Two qubits with XX coupling, and one mode with transverse coupling

With Pauli matrices X, Y, Z and an untruncated oscillator a, in units of a's quantum,
H = 1.5(Z₁ + Z₂) + 0.25X₁X₂ + a†a + 0.4(X₁ + X₂)(a + a†).
Bound the ground energy E from below, by sums of squares and by constraints on the ground state's moments.

Bounds are rounded outwards (lower ones down, upper ones up). Gaps and percentages come from the printed numbers.

H is real and commutes with Z₁Z₂(−1)^(a†a) and the relabelling (2 → 1, 1 → 2). A Ritz state with up to 6 quanta gives E ≤ −3.08616445, which is S ≈ 0.0758 below the uncoupled level at −3.0104. Dropping the square A†A with A = 0.4(X₁ + X₂) + a leaves −0.32 + 1.5(Z₁ + Z₂) − 0.07X₁X₂, so E ≥ −3.3209, a gap of 3.1 S.

Any other squares A†A may be dropped too, if what remains acts on the qubits alone. Letting A combine a, a† and qubit operators of the same symmetry gives −3.08677, closing 99.7% of that gap. No single further pair of terms, a symmetrized Pauli operator times a lowering and a raising operator, gains much.

Pruned and rounded, such a certificate is H = R + Σ Qᵢⱼvᵢ†vⱼ, with Q positive semidefinite and given by its lower triangle:
v = (X₁ + X₂, i(Y₁ + Y₂), a, a†),
Q = [0.45; −0.4, 0.37; 0.25, −0.14, 0.94; 0.15, −0.14, 0, 0.06].
Expanding reproduces H's terms with oscillators, here up to adjoints and relabelling:
X₁a: 0.25 + 0.15 = 0.4
a†a: 0.94 + 0.06 = 1
iY₁a: 0.14 − 0.14 = 0
What remains is R = −1.7 + 0.7(Z₁ + Z₂) − 0.65X₁X₂ − 0.74Y₁Y₂, whose lowest eigenvalue gives E ≥ −3.103. This short version closes 93% of the first gap.

Allowing every A that is linear in the oscillator is the same as minimizing ⟨H⟩ over moments of degree 2 with all ⟨A†A⟩ ≥ 0, and gives −3.0861664. An eigenstate also has ⟨[H, O]⟩ = 0.
A ground state has ⟨O†[H, O]⟩ ≥ 0 as well, since O cannot lower its energy. One case limits the fourth moment:
O = a²: ⟨0.8(X₁a†²a + X₂a†²a) + 2a†²a²⟩ ≤ 0.

In the table O runs over the products whose commutator fits the degree, and ⟨Oᵢ†[H, Oⱼ]⟩ is a positive matrix.
constraints | moments | lower bound | gap/S | time
degree 2: squares | 19 | −3.0861664 | 2.6e-5 | 8 ms
and [H, O] | 19 | −3.08616521 | 1.0e-5 | 9 ms
and O†[H, O] | 19 | −3.08616521 | 1.0e-5 | 20 ms
degree 4: squares alone | 44 | −3.0861664 | 2.6e-5 | 10 ms
and O†[H, O] for O = a² | 44 | −3.08616480 | 4.6e-6 | 20 ms
and [H, O] | 44 | −3.08616462 | 2.2e-6 | 20 ms
and O†[H, O] | 44 | −3.08616448 | 4.0e-7 | 40 ms
Squares of degree 4 alone gain nothing, as their quartic terms cannot cancel. The solver's residuals are bounded with the ground state's ‖aᵏψ‖ ≤ 0.8ᵏ, which follows from taking those powers for O. Maximizing ⟨H⟩ under the last row's constraints gives E ≤ −3.0861644 with no trial state.

With ⟨H⟩ held below the Ritz bound, the sixth row encloses these moments of the equal mixture of ground states:
moment | first row's optimum (uncertified) | proved
⟨Z₁⟩ | −0.979 | [−0.9789, −0.9788]
⟨X₁X₂⟩ | −0.034 | [−0.0341, −0.0340]
⟨X₁a⟩ | −0.105 | [−0.1048, −0.1047]
⟨a²⟩ | 0.084 | [0.0837, 0.0838]
⟨a†a⟩ | 0.026 | [0.0264, 0.0265]